Classical Heisenberg spins on the Shastry–Sutherland lattice, with J₁, J₂, J₃ and J₄

The infinite Shastry–Sutherland lattice has sites (1,−2), (−2,−1), (2,1), (−1,2), repeated with periods (6,0) and (0,6), with metric R² = x² + y². Each site has a classical unit vector S in three dimensions, and H = Σ J Sᵢ·Sⱼ, counting each pair once, with couplings labelled by symmetry class.

class | R² | example | pairs per site
1 | 8 | (4,−1) to (2,1) | 1/2
2 | 10 | (2,1) to (−1,2) | 2
3 | 20 | (−2,−1) to (2,1) | 1
4 | 32 | (1,−2) to (5,2) | 1/2

Bound the ground-state energy per site, E₀, for (J₁, J₂, J₃, J₄) = (8, 6, 4, 1), (3, 1, −1, −1), (−3, 1, 1, 1) and (20, −4, −8, 1).

Decimal bounds are rounded outwards (lower ones down, upper ones up). Gaps come from the printed bounds.

The Luttinger–Tisza method relaxes |S| = 1 on every site to ⟨|S|²⟩ = 1 on average. The energy is then a quadratic form in Fourier modes, so E₀ ≥ min λ(k), where λ is the lowest eigenvalue of Λ = ½ Σ J e^(ik·r), summed over the separations r from one sublattice to another. Here k·r = ux + vy, and the sublattices are those of (2,1), (1,−2), (−1,2) and (−2,−1). The nonzero upper entries are
Λ₁₂ = Λ₃₄ = (1/2)J₂(e^(i(−u+3v)) + e^(i(−u−3v)))
Λ₁₃ = Λ₂₄ = (1/2)J₂(e^(i(3u+v)) + e^(i(−3u+v)))
Λ₁₄ = (1/2)J₁ e^(i(2u−2v)) + (1/2)J₃(e^(i(2u+4v)) + e^(i(−4u−2v))) + (1/2)J₄ e^(i(−4u+4v))
Λ₂₃ = (1/2)J₁ e^(i(−2u−2v)) + (1/2)J₃(e^(i(4u−2v)) + e^(i(−2u+4v))) + (1/2)J₄ e^(i(4u+4v))

Symmetric points of the zone, with some exact eigenvalues, are:
k₁ = (0°, 0°): (−J₁ − 2J₃ − J₄)/2 (×2), (J₁ − 4J₂ + 2J₃ + J₄)/2, (J₁ + 4J₂ + 2J₃ + J₄)/2
k₂ = (30°, 0°)
k₃ = (30°, 30°): (J₁ − 2J₃ + J₄)/2 (×2), (2J₃ − J₁ − J₄)/2 (×2)

For (8, 6, 4, 1), in terms of each class's mean C = ⟨Sᵢ·Sⱼ⟩, the energy per site is E = 4C₁ + 12C₂ + 4C₃ + (1/2)C₄ ≥ −41/2. A squared sum of the spins a, b, c, … of a cluster is never negative, and averaging it over the cluster's symmetry images constrains these means. Brackets give the classes of its pairs. Elaborate squares can do better than simple ones, but are listed only where they match the best bound from λ.
On the square a (1,−2), b (−2,−1), c (2,1), d (−1,2) [ab, ac, bd, cd in class 2; ad, bc in 3], ⟨|a + b + c + d|²⟩ = 4 + 8C₂ + 4C₃, so L₁ = 1 + 2C₂ + C₃ ≥ 0.
On the rhombus a (1,−2), b (4,−1), c (2,1), d (5,2) [bc in 1; ab, ac, bd, cd in 2; ad in 4], ⟨|a + 3b + 3c + d|²⟩ = 20 + 18C₁ + 24C₂ + 2C₄, so L₂ = 10 + 9C₁ + 12C₂ + C₄ ≥ 0. So E + 17/2 = 4L₁ + (1/3)L₂ + (1 + C₁) + (1/6)(1 + C₄) ≥ 0.
In floating point, λ = −17/2, −6.9462, −1/2 at the symmetric points. The least found is −17/2, at k₁.
Collinear spins at azimuth k·r + φ on the site at r (one φ for each sublattice), with k = (0°, 0°), φ = (0°, 180°, 0°, 180°), all at polar angle 90° (as whenever none is given), have C = (−1, 0, −1, −1) and E = −17/2. So E₀ = −17/2. Relative to the size of the upper bound, the gaps were 141% (bonds) and 0 (squares). The lower bound used only ⟨|S|²⟩ = 1, so it holds for every mode. The uniform mode has eigenvalue 41/2, so at magnetization M, E ≥ −17/2 + 29M², and a field h ≥ 58, which adds −hM, saturates the spins.

For (3, 1, −1, −1), E = (3/2)C₁ + 2C₂ − C₃ − (1/2)C₄ ≥ −5.
On a (1,−2), b (−4,1), c (2,1), d (−1,2), e (1,4) [de in 1; ac, bd, cd, ce in 2; ad in 3; ab, be in a further class 5, with R² = 34; ae, bc in a further class 6, with R² = 36], ⟨|b + c + 2d + e − a|²⟩ = 8 + 4C₁ + 8C₂ − 4C₃, so L₃ = 2 + C₁ + 2C₂ − C₃ ≥ 0. So E + 3 = L₃ + (1/2)(1 + C₁) + (1/2)(1 − C₄) ≥ 0.
Here λ = −2, −2.2361, −2 at the symmetric points. The least found is −2.6458, at k = (15°, 15°). A grid of N steps along each reciprocal period misses at most B(2π/N)²/8, where B sums bounds on Λ's second derivatives in those phases. With B = 17/9, the grids N = 8, 64, 8192 (refined only where needed, in interval arithmetic) each have the least λ = −2.64575, and so prove E₀ ≥ −2.80, −2.6481, −2.6458, in 0.1 s. The eigenvector there would need |S|² = (0.21, 1.79, 1.79, 0.21) on the sublattices.
Coplanar spins with k = (0°, 20°), φ = (0°, 180°, 100°, −80°) have C = (−1/2, −1/2, 1/4, 1) and E = −5/2. Noncoplanar spins, optimized in the 32-site cell with periods (12,12), (12,−12) (directions not listed), have C = (−0.6888, −0.3273, 0.4578, 0.8567) and E ≤ −2.5739. So −2.6458 ≤ E₀ ≤ −2.5739. The gaps were 94% (bonds), 17% (squares) and 2.8% (Luttinger–Tisza).

For (−3, 1, 1, 1), E = −(3/2)C₁ + 2C₂ + C₃ + (1/2)C₄ ≥ −5. Better, E + 3 = L₁ + (3/2)(1 − C₁) + (1/2)(1 + C₄) ≥ 0.
Here λ = −2, −2.2361, −2 at the symmetric points. The least found is −2.6458, at k = (15°, 15°). With B = 17/9, the grids N = 8, 64, 8192 each have the least λ = −2.64575, and so prove E₀ ≥ −2.80, −2.6481, −2.6458. The eigenvector there would need |S|² = (0.46, 1.54, 1.54, 0.46) on the sublattices.
Coplanar spins with k = (0°, 20°), φ = (0°, 180°, −140°, 40°) have C = (1, −1/2, 1/4, −1/2) and E = −5/2. Noncoplanar spins, optimized in the 32-site cell with periods (12,12), (12,−12) (directions not listed), have C = (0.99176, −0.40711, −0.08691, −0.49197) and E ≤ −2.6347. So −2.6458 ≤ E₀ ≤ −2.6347. The gaps were 90% (bonds), 14% (squares) and 0.42% (Luttinger–Tisza).

For (20, −4, −8, 1), E = 10C₁ − 8C₂ − 8C₃ + (1/2)C₄ ≥ −53/2.
On the sites of L₃, ⟨|2d + e − a − b − c|²⟩ = 8 + 4C₁ − 8C₂ − 4C₃, so L₄ = 2 + C₁ − 2C₂ − C₃ ≥ 0. So E + 37/2 = 4L₄ + 6(1 + C₁) + 4(1 − C₃) + (1/2)(1 + C₄) ≥ 0.
Here λ = −11/2, −10.3078, −37/2 at the symmetric points. The least found is −37/2, at k₃.
Coplanar spins with k = (30°, 30°), φ = (0°, 0°, −60°, 180°) have C = (−1, 0, 1, −1) and E = −37/2. So E₀ = −37/2. The gaps were 43% (bonds) and 0 (squares).